Moment hierarchy for the spin-1/2 Heisenberg model on the anisotropic honeycomb lattice, J = (1, 0.6)

Spins 1/2 sit on the infinite anisotropic honeycomb lattice. Its 2D cell has two sites (A1, A2), and A2(−1,0) is A2 shifted by (−1,0) cells. Each cell's three bonds form two symmetry classes:
class 1, J₁ = 1: A1–A2, A1–A2(−1,0) (making chains)
class 2, J₂ = 0.6: A1–A2(0,−1) (making dimers)
H = Σ J Sᵢ·Sⱼ counts each bond once, with ħ = 1. Bound the ground-state energy per site, e.

Bounds and proved ranges are rounded outwards (lower ends down, upper ends up), and a tiny safety margin can shift even round values. Gaps and percentages come from the printed numbers.

Let c₁, c₂ be the means of ⟨S·S⟩ over each class. Then e = c₁ + 0.3 c₂. Squares give a first bound. Their four-spin terms cancel by S×S = iS, and an unbonded pair is given its extreme S·S.
Let S be A1's spin, and L₁ the sum over A2, A2(−1,0) and L₂ the spin of A2(0,−1). For U = −2.2 S − 0.5 L₁ − 0.3 L₂ + iS×(L₁ + 0.5 L₂) and V = 1.1 + S·(L₁ + 0.5 L₂),
  0 ≤ U†·U + V² = 4.84 + 6.8 S·L₁ + 4.07 S·L₂ + L₁² + 1.05 L₁·L₂ + 0.2775 L₂².
On average S·L₁ = 2c₁, S·L₂ = c₂, L₁² ≤ 2, L₁·L₂ ≤ 0.5 and L₂² = 0.75, so 13.6 c₁ + 4.07 c₂ ≥ −7.573125.
Multiplying by 5/68 gives e ≥ −0.55685 + R, with the remainder R = 0.00074 c₂ (rounded away from zero). Since c₂ ≥ −3/4, R ≥ −0.00056. So e ≥ −0.5575.

Any state bounds e from above. These repeat a unit along the given cell vectors, perhaps with commuting or disjoint gates on top, so that interval arithmetic can evaluate them on the infinite lattice.
optimized unit | repeated by | e ≤
two unentangled spins | (1,0) (0,1) | −0.325 + 10⁻⁶
two spins with 3 commuting gates exp(−iθSᶻSᶻ), one a bond, in local axes | (1,0) (0,1) | −0.4601
one 14-site cluster | (3,1) (1,−2) | −0.4566
one 16-site cluster joined by four 4-site gates | (3,−2) (1,2) | −0.4782

The matrix ⟨P†Q⟩ over any list of operators is positive semidefinite in every state. A ground state averaged over symmetries keeps its energy, so entries can be equated under translations and 4 point operations, and many vanish or coincide by spin symmetries and time reversal. Optimizing over the remaining entries, or moments, is a semidefinite program, whose dual certificate is verified in interval arithmetic. The list is centred on A1, with 1 included, and reach is the sum of an operator's sites' distances from the centre, in bonds. For example, with A1, A2, A2(0,−1) as sites 0 to 2, the matrix's real part, summed over components, includes
P \ Q | S₀ | S₁ | S₂ | iS₀×S₁ | iS₀×S₂
S₀ | 3/4 | c₁ | c₂ | −c₁ | −c₂
S₁ | c₁ | 3/4 | ⟨S₁·S₂⟩ | c₁ | 0
S₂ | c₂ | ⟨S₁·S₂⟩ | 3/4 | 0 | c₂
iS₀×S₁ | −c₁ | c₁ | 0 | 3/8 − (1/2)c₁ | (1/2)⟨S₁·S₂⟩
iS₀×S₂ | −c₂ | 0 | c₂ | (1/2)⟨S₁·S₂⟩ | 3/8 − (1/2)c₂

rung | operators added (how many) | moments | e ≥ | relative gap to −0.4782 | uncertified c₁, c₂ | seconds
1 | Sᵢ to reach 1 (4) | 4 | −0.9751 | 104% | −0.75, −0.75 | <0.1
2 | Sᵢ to reach 7 (85) | 124 | −0.9751 | 104% | −0.75, −0.75 | <0.1
3 | Sᵢ·Sⱼ on bonds to reach 7 (36) | 187 | −0.6881 | 44% | −0.55, −0.45 | <0.1
4 | Sᵢ×Sⱼ on bonds to reach 9 (57) | 391 | −0.5195 | 8.6% | −0.44, −0.27 | 0.3
5 | rank-2 SᵢSⱼ on bonds to reach 7 (36) | 391 | −0.5195 | 8.6% | −0.44, −0.27 | 0.3
6 | products of spins two steps apart to reach 4 (81) | 977 | −0.5126 | 7.2% | −0.43, −0.28 | 1
7 | three-spin products to reach 3 (36) | 1371 | −0.5022 | 5.0% | −0.42, −0.26 | 2
8 | Sᵢ to reach 8 (109); Sᵢ·Sⱼ on bonds to reach 15 (144); Sᵢ×Sⱼ on bonds to reach 15 (144); rank-2 SᵢSⱼ on bonds to reach 15 (144); products of spins two steps apart to reach 8 (270); three-spin products to reach 10 (216) | 6007 | −0.4987 | 4.3% | −0.42, −0.26 | 100
Rank 2 is the symmetric traceless part of the tensor product, and pairs two steps apart get all three products. Three-spin products live on connected triples, as Sᵢ(Sⱼ·Sₖ) and Sᵢ·(Sⱼ×Sₖ). The levels of a two-arm star require 2c₁ ≥ −1, but rungs 1, 2 and 3 have −1.50, −1.50 and −1.10. Rung 4 has −0.88.

Starting from rung 7's −0.5022, each group of operators is either dropped or extended by one shell, and the extensions' gains were used to choose rung 8:
operators | e ≥ if dropped | next reach (how many) | moments | e ≥ if extended
Sᵢ | −0.5079 | 8 (109) | 1529 | −0.5022
Sᵢ·Sⱼ on bonds | −0.5023 | 9 (57) | 1454 | −0.5021
Sᵢ×Sⱼ on bonds | −0.5090 | 11 (81) | 1569 | −0.5013
rank-2 SᵢSⱼ on bonds | −0.5022 | 9 (57) | 1454 | −0.5022
products of spins two steps apart | −0.5055 | 6 (162) | 1781 | −0.5012
three-spin products | −0.5126 | 5 (48) | 1529 | −0.5015
Dropping three-spin products costs most, 0.0104 or 43% of that rung's gap. Adding Sᵢ·Sⱼ on bonds gained 0.287 at first, but only 0.0001 of that is lost by dropping them now.

Rung 8 raises the −0.5575 worked out above to −0.4987, with a separate certificate that isn't printed. So −0.4987 ≤ e ≤ −0.4782, which is 0.1532 to 0.1737 below the unentangled state's −0.325. Quantum Monte Carlo on 968 sites at temperature 1/40 gives an uncertified −0.4842 ± 0.0001, 71% of the way from the lower bound to the upper. Minimizing and maximizing a mean under rung 7 and e ≤ −0.4782 bounds it too.
symmetry-averaged mean | rung 8, uncertified | best trial state | proved range
c₁ | −0.421 | −0.407 | −0.451 to −0.349
c₂ | −0.257 | −0.236 | −0.428 to −0.093
S·S on A1–A1(1,0) (2 steps) | 0.193 | not run | 0.101 to 0.237
S·S on A1–A1(0,1) (2 steps) | 0.161 | not run | 0.033 to 0.223
S·S on A1–A2(1,−1) (3 steps) | −0.157 | not run | −0.277 to −0.001
S·S on A1–A2(−1,1) (3 steps) | −0.155 | not run | −0.313 to 0.066
S·S on A1–A1(1,1) (4 steps) | 0.139 | not run | not run

At other values of J₂, rung 7 and a state with commuting gates, its repeating unit and angles chosen afresh for each row, give these bounds, beside the rung's uncertified means:
J₂ | e ≥ | e ≤ | relative gap | c₁ | c₂ | S·S on A1–A1(1,0)
0 | −0.4512 | −0.4045 | 12% | −0.45 | 0.00 | 0.21
0.2 | −0.4619 | −0.4192 | 10% | −0.45 | −0.15 | 0.20
0.4 | −0.4793 | −0.4376 | 9.5% | −0.44 | −0.20 | 0.20
0.8 | −0.5312 | −0.4871 | 9.1% | −0.40 | −0.32 | 0.19
1 | −0.5661 | −0.5191 | 9.1% | −0.38 | −0.38 | 0.19
1.4 | −0.6522 | −0.5993 | 8.8% | −0.32 | −0.48 | 0.16